Combining N-representability conditions on a budget: 8 electrons in 7 orbitals of the cation C=NC#[NH+] with its H5–C1–N2–C3 dihedral at 0°

The cation C₂H₃N₂⁺ (SMILES C=NC#[NH+], with its heavy atoms numbered from the left), with its H5–C1–N2–C3 dihedral at 0°. Bond lengths in Å: C1–N2 1.26; N2–C3 1.24; C3–N4 1.17. We keep 8 electrons in 7 localized RHF/cc-pVDZ orbitals, and freeze the other 20. Filled in the mean field: 1 = σ(C1–N2), 2 = π(C1–N2), 3 = π(C3–N4), 4 = π(N2–C3). Empty: 5 = π*(C1–N2), 6 = π*(C3–N4), 7 = σ*(C1–N2).

H = Σ h_pq E_pq + ½ Σ (pq|rs)(E_pq E_rs − δ_qr E_ps), where E_pq = a_p†a_q + b_p†b_q, and a and b annihilate up and down electrons. Our bounds are for this finite model, defined by these rounded integrals, with h_pq = h_qp, (pq|rs) = (qp|rs) = (rs|pq) and all others zero. Repulsion integrals under 8 were replaced by their mean field. All energies are in millihartree.
h11 = −4696, h22 = −3819, h33 = −2758, h44 = −3908, h55 = −3069, h66 = −2750, h77 = −3101, h13 = −19, h14 = −49, h17 = 458, h25 = 452, h26 = 258, h34 = −53, h37 = −6, h47 = 21, h56 = −132
(11|11) = 837, (11|22) = 574, (11|33) = 204, (11|44) = 537, (11|55) = 534, (11|66) = 295, (11|77) = 738, (22|22) = 532, (22|33) = 227, (22|44) = 500, (22|55) = 462, (22|66) = 325, (22|77) = 537, (33|33) = 595, (33|44) = 267, (33|55) = 189, (33|66) = 471, (33|77) = 194, (44|44) = 613, (44|55) = 397, (44|66) = 362, (44|77) = 500, (55|55) = 533, (55|66) = 253, (55|77) = 550, (66|66) = 537, (66|77) = 277, (77|77) = 715
(12|12) = 69, (14|14) = 45, (15|15) = 23, (16|16) = 10, (17|17) = 160, (24|24) = 25, (25|25) = 120, (26|26) = 41, (27|27) = 30, (34|34) = 11, (36|36) = 21, (45|45) = 12, (46|46) = 9, (47|47) = 25, (56|56) = 18, (57|57) = 44
(11|13) = 17, (11|17) = −65, (11|25) = −35, (11|26) = −96, (11|34) = −14, (11|37) = 8, (11|47) = −15, (11|56) = 57, (22|17) = −73, (22|25) = −79, (22|26) = −70, (22|56) = 53, (33|17) = −24, (33|25) = −40, (33|26) = 46, (33|37) = −10, (33|56) = −31, (44|14) = 21, (44|17) = −119, (44|25) = −119, (44|26) = −56, (44|56) = 52, (55|13) = 9, (55|17) = 26, (55|25) = 37, (55|26) = −58, (55|37) = 8, (55|47) = −9, (55|56) = 34, (66|14) = −8, (66|17) = −50, (66|25) = −71, (66|26) = 44, (66|34) = 14, (66|47) = 8, (66|56) = −11, (77|13) = 14, (77|17) = −30, (77|25) = −9, (77|26) = −86, (77|34) = −12, (77|37) = 9, (77|47) = −13, (77|56) = 53
(12|16) = −23, (12|24) = 10, (12|27) = −13, (12|45) = −10, (12|46) = −8, (12|57) = 46, (12|67) = 14, (14|17) = −8, (14|26) = −8, (14|47) = −25, (15|27) = 25, (15|57) = 10, (16|27) = 9, (16|57) = −14, (17|25) = 106, (17|26) = 27, (17|56) = −27, (24|45) = −16, (25|26) = 20, (25|56) = −25, (26|34) = 10, (26|56) = −22, (27|67) = −10, (57|67) = 8

What is the best lower bound on the energy E of the lowest singlet that we can find, if the conditions that we add to P, Q and G may cost 4000 in all? The variational 2-RDM (two-electron reduced density matrix) lower bound, or bootstrap, is a semidefinite program. Its unknowns are the one- and two-body moments (expectation values), and it minimizes ⟨H⟩ under conditions that the true state meets. The moments that it finds, the minimizer, need not be those of any state. They can be taken real, and averaged over spin rotations and the changes of orbitals' signs that leave H unchanged. We start with the sum rules ⟨N⟩ = 8, ⟨E_pq N⟩ = 8⟨E_pq⟩ and ⟨S²⟩ = 0, and with ⟨O†O⟩ ≥ 0 for every O that removes two electrons (the P condition), adds two (Q) or moves one (G).

For orbital 1, say, n1 = E11, m1 = 2 − n1, S1 is its spin, and z1, s1 and d1 project on zero, single and double occupation. A configuration lists the number of electrons in each orbital. The upper bound comes from a trial state, here the lowest singlet eigenvector, at −18892.402. Its main configurations, with their weights rounded down, are 2222000 96.9%, 2022200 1.6%, 1122101 0.71%, 2122100 0.26%, 0222002 0.25%, 2202020 0.04%. Numbers are computed in floating point unless they are called proved. Proved bounds are rounded outwards. Unproved energies and gains can be off by 1 in their last digit, as we round them so that they add up. Working uses the printed numbers, an expectation value given without working uses the unrounded moments, and a 0 may be a small number rounded.

P, Q and G give −18895.388, which leaves a gap of 2.986. We show a few of the moments, rounded, in units of 10⁻⁴. We mostly pick ones that differ a lot from the trial state's, or that a test below depends on.
moment | meaning | trial state | minimizer
d7 | σ*(C1–N2) doubly occupied | 30 | 39
n6 | electrons in π*(C3–N4) | 26 | 72
m3n7 | holes in π(C3–N4) times electrons in σ*(C1–N2) | 0 | 42
S2·S7 | spin correlation of π(C1–N2) and σ*(C1–N2) | 17 | 25
S3·S5 | spin correlation of π(C3–N4) and π*(C1–N2) | 0 | −25
S5·S7 | spin correlation of π*(C1–N2) and σ*(C1–N2) | −27 | −35
E51E72 | electrons from σ(C1–N2) to π*(C1–N2) and from π(C1–N2) to σ*(C1–N2) | 214 | 83
Against the trial state, the minimizer changes the terms of H that move no electrons by +4.58. Among the others, it saves most on moving two electrons from σ(C1–N2) and π(C1–N2) to π*(C1–N2) and σ*(C1–N2) (−2.05), then a pair from π(C1–N2) to π*(C3–N4) (−1.90), then a pair from π(N2–C3) to σ*(C1–N2) (−0.81).
With K = n5 + n6 + n7 electrons excited, ⟨K(K − 1)⟩/⟨K⟩ would be 1 for double excitations alone. It is 0.98 in the trial state and 1.46 in the minimizer, whose excitations come in larger bunches.

Erdahl's T1 condition is ⟨O†O + OO†⟩ ≥ 0 for any sum O of products of three annihilators. The three-body terms cancel. T2 is like T1, but for products of a creator followed by two annihilators. The negative eigenvalues of the whole T1 matrix, over spin orbitals, add up to −570 in those units, with most weight on products of the orbitals 127 (8%), 157 (6%), 255 (6%) and 356 (6%). Those of T2 add up to −3213, led by 5†36 (3%), 2†36 (3%), 6†57 (3%) and 7†26 (3%).

To find the numbered tests, we scan thousands of simple inequalities at the minimizer, and pick a few that it breaks, favouring short ones with a large estimated gain.

(1) The spin of π(C1–N2) can couple to σ*(C1–N2) only while that holds one electron, and S2·S7 is −¾ in a singlet and ¼ in a triplet. So S2·S7 ≤ ¼ s7.
⟨¼ s7 − S2·S7⟩ = ¼(63) − 25 = −9.25, which is impossible. The trial state gives 1.7.

(2) The spin of σ*(C1–N2) can't pair fully with σ(C1–N2) and π*(C1–N2) at once. They have spin j ≤ 1, and its product with a spin ½ is at least −(j + 1)/2. So S7·(S1 + S5) ≥ −s7.
⟨s7 + S1·S7 + S5·S7⟩ = 63 + (−46) + (−35) = −18, which is impossible. The trial state gives 3.2.

(3) W = 2 S1·S7 + S5·S7 vanishes unless σ*(C1–N2) has an unpaired electron. If only orbital 1 has one too, W ≥ −3/2, and if only 5 has, W ≥ −¾. If both have, W is ¾ in the quartet and −¾ ± ½√3 in the doublets. So, rounding down, W ≥ −(13/8) s7.
⟨(13/8) s7 + 2 S1·S7 + S5·S7⟩ = (13/8)(63) + 2(−46) + (−35) ≈ −24.6, which is impossible. The trial state gives 4.8.

(4) An odd number of electrons in σ(C1–N2), π(C3–N4) and σ*(C1–N2) leaves a net spin. With Y = m1 + m3 − n7 − 1 and T = S1 − S3 + S7, Y + 2Tz is odd, so its square is at least 1, and averaging over rotations gives 3Y² + 4T² ≥ 3.
⟨Y²⟩ = ⟨1 − m1 − m3 + 3 n7 + 2 z1 + 2 z3 + 2 d7 + 2 m1m3 − 2 m1n7 − 2 m3n7⟩ = 10000 − 142 − 50 + 3(141) + 2(32) + 2(13) + 2(39) + 2(22) − 2(209) − 2(42) = 9941
⟨T²⟩ = ⟨¾ s1 + ¾ s3 + ¾ s7 − 2 S1·S3 + 2 S1·S7 − 2 S3·S7⟩ = ¾(77) + ¾(24) + ¾(63) − 2(3) + 2(−46) − 2(8) = 9
⟨3Y² + 4T² − 3⟩ = 3(9941) + 4(9) − 30000 = −141, which is impossible. The trial state gives 161. Mixing in 141/302 ≈ 47% of the trial state would repair it, so alone it can close at most that much of the gap.

T2′ extends T2 by letting each of its two squares add its own single annihilators, on any of the same orbitals, to O. Three sets in braces give the orbitals for each of O's three factors. We can ask that a few orbitals have a positive reduced density matrix, with only the electron numbers and spins that the other orbitals can complete. Its higher moments are new unknowns, shared with any other condition on those orbitals. Three-positivity is ⟨O†O⟩ ≥ 0 for every O with terms of degree one and three, with the three-body moments as new unknowns.
A condition's cost is its number of Lagrange multipliers: one for an equation or inequality, and r(r + 1)/2 for each spin block with r rows, which makes 3724 for P, Q and G. Its least eigenvalue is that of its matrix at the current minimizer, in the moments' units, with a row for each distinct product of operators. Its gain is the rise in the bound when we add it and solve again. A density matrix has a row for each allowed state. Higher moments are chosen to make the least eigenvalue as large as possible, even where kept conditions share them.
These are the candidates, each tried on its own. Some come from the tests. The others are of types drawn at random, with any orbitals picked from many choices for a large estimated gain, at this minimizer or at the one with another candidate added.
condition | cost | least eigenvalue | gain
(a) (4) alone | 1 | – | 0.066
(b) density matrix of {2,7} | 15 | −4.5 | 0.146
(c) T1 on {2,5,6}{2,3,6,7}{3,5,6,7} | 796 | −21 | 0.692
(d) density matrix of {1,2,5,7} | 902 | −0.59 | 1.299
(e) three-positivity on {1,5,7} | 1094 | −5.8 | 0.526
(f) T2′ on {4,5,6,7}†{1,2}{5,7} | 1126 | −16 | 0.831
(g) T2 on {2,3,5,6}†{3,6}{2,3,5,6} | 1386 | −20 | 0.700
(h) T2 on {2,3,5,6}†{2,5,6}{2,3,5,6} | 2130 | −27 | 0.758

Do the gains add? We try some pairs.
conditions | cost | sum of their gains | gain together
(a) and (c) | 797 | 0.758 | 0.692
(a) and (d) | 903 | 1.365 | 1.299
(a) and (e) | 1095 | 0.592 | 0.526
(a) and (h) | 2131 | 0.824 | 0.758
(c) and (d) | 1698 | 1.991 | 1.788
(c) and (e) | 1890 | 1.218 | 1.116
(c) and (g) | 2182 | 1.392 | 0.795
(d) and (e) | 1996 | 1.825 | 1.299
(d) and (g) | 2288 | 1.999 | 1.604
(d) and (h) | 3032 | 2.057 | 1.678
(e) and (f) | 2220 | 1.357 | 0.858
(e) and (g) | 2480 | 1.226 | 0.993
Of these pairs, (c) and (g) overlap most, by 0.597. No pair gains much more than its parts.

These are all the combinations that fit the budget and leave no room for another candidate.
conditions | cost | sum of their gains | gain together
(a), (b), (c), (d), (e) and (f) | 3934 | 3.560 | 1.810
(a), (b), (c), (d) and (g) | 3100 | 2.903 | 1.810
(a), (b), (c), (d) and (h) | 3844 | 2.961 | 1.813
(a), (b), (c), (e) and (g) | 3292 | 2.130 | 1.179
(a), (b), (c), (f) and (g) | 3324 | 2.435 | 1.394
(a), (b), (d), (e) and (g) | 3398 | 2.737 | 1.604
(a), (b), (d), (f) and (g) | 3430 | 3.042 | 1.686
(a), (b), (e), (f) and (g) | 3622 | 2.269 | 1.276
(a), (b), (e) and (h) | 3240 | 1.496 | 1.106
(a), (b), (f) and (h) | 3272 | 1.801 | 1.306
(a), (b), (g) and (h) | 3532 | 1.670 | 0.841
We keep (a), (b), (c), (d) and (h). Adding up the separate gains would have chosen (a), (b), (c), (d), (e) and (f), and lost 0.003.

The gap is now 1.173. What is still wrong with the minimizer? The unit is now 10⁻⁵.
moment | meaning | trial state | minimizer
m1n6 | holes in σ(C1–N2) times electrons in π*(C3–N4) | 33 | 424
m3n6 | holes in π(C3–N4) times electrons in π*(C3–N4) | 210 | 428
n6n7 | electrons in π*(C3–N4) times electrons in σ*(C1–N2) | 30 | 527
S3·S7 | spin correlation of π(C3–N4) and σ*(C1–N2) | 0 | 31
E52² | a pair from π(C1–N2) to π*(C1–N2) | −25085 | −25566
Against the trial state, the minimizer changes the terms of H that move no electrons by +2.59. Among the others, it saves most on moving a pair from π(C1–N2) to π*(C1–N2) (−0.58), then two electrons from σ(C1–N2) and π(C1–N2) to π*(C1–N2) and σ*(C1–N2) (−0.45), then a pair from σ(C1–N2) to σ*(C1–N2) (−0.38).
⟨K(K − 1)⟩/⟨K⟩ is 1.23, against 0.98 in the trial state.

The negative eigenvalues of T1 add up to −2503, led by 157 (10%), 457 (6%), 147 (5%) and 257 (5%). Those of T2 add up to −14372, led by 6†57 (4%), 7†16 (3%), 7†26 (2%) and 6†17 (2%).

(5) This tests the amplitude for moving two electrons from σ(C1–N2) and π*(C3–N4) to π(C1–N2) and σ*(C1–N2) with the T2 operators u = E73a6, v = E13a2 and w = n5a6, writing (u,v) for ⟨u†v + vu†⟩.
(u,u) = ⟨n6 − ½ m3n6 + ½ m3n7 − ½ n6n7 − 2 S3·S7⟩ = 405 − ½(428) + ½(216) − ½(527) − 2(31) = −26.5, which is already impossible
(v,v) = ⟨m1 − ½ m1m2 − ½ m1m3 + ½ m2m3 − 2 S1·S3⟩ = 1388 − ½(920) − ½(234) + ½(98) − 2(−36) = 932
(w,w) = ⟨n5 + 2 d5⟩ = 4578 + 2(1754) = 8086
(u,v) = ⟨−½ E71E26⟩ = −½(375) = −187.5
(u,w) = ⟨E73n5⟩ = −529
(v,w) = 0
For O = 14u + 3v + w, (O,O) = 196(−26.5) + 9(932) + 8086 + 84(−187.5) + 28(−529) + 6(0) = −19282, which is impossible. The trial state gives 27216.

(6) The spin of σ*(C1–N2) can couple to π(C3–N4) only while that holds one electron. So S3·S7 ≤ ¼ s3.
⟨¼ s3 − S3·S7⟩ = ¼(52) − 31 = −18, which is impossible. The trial state gives 0.9.

Leaving out each addition in turn would lose 0.000, 0.000, 0.135, 0.900 and 0.025. So the density matrix of {2,7}, for one, could now be dropped. For comparison, P, Q and G would leave 0.707 with all of T1 at a cost of 6958, or 0.043 with all of T2′ at a cost of 74781.

For the conditions that we kept, the Lagrange multipliers write H as a constant plus terms with nonnegative expectation values (a sum-of-squares certificate, too long to print). Rounding them and the trial state, checking in exact arithmetic and rounding the result outwards proves −18893.575 ≤ E ≤ −18892.401.
Evaluating the certificate in the trial state shows where the remaining gap is, rounded so as to add up: 0.127 in P, 0.199 in Q, 0.608 in G, 0.109 in T1 on {2,5,6}{2,3,6,7}{3,5,6,7}, 0.109 in the density matrix of {1,2,5,7} and 0.021 in T2 on {2,3,5,6}†{2,5,6}{2,3,5,6}. The other conditions have under 0.001 each.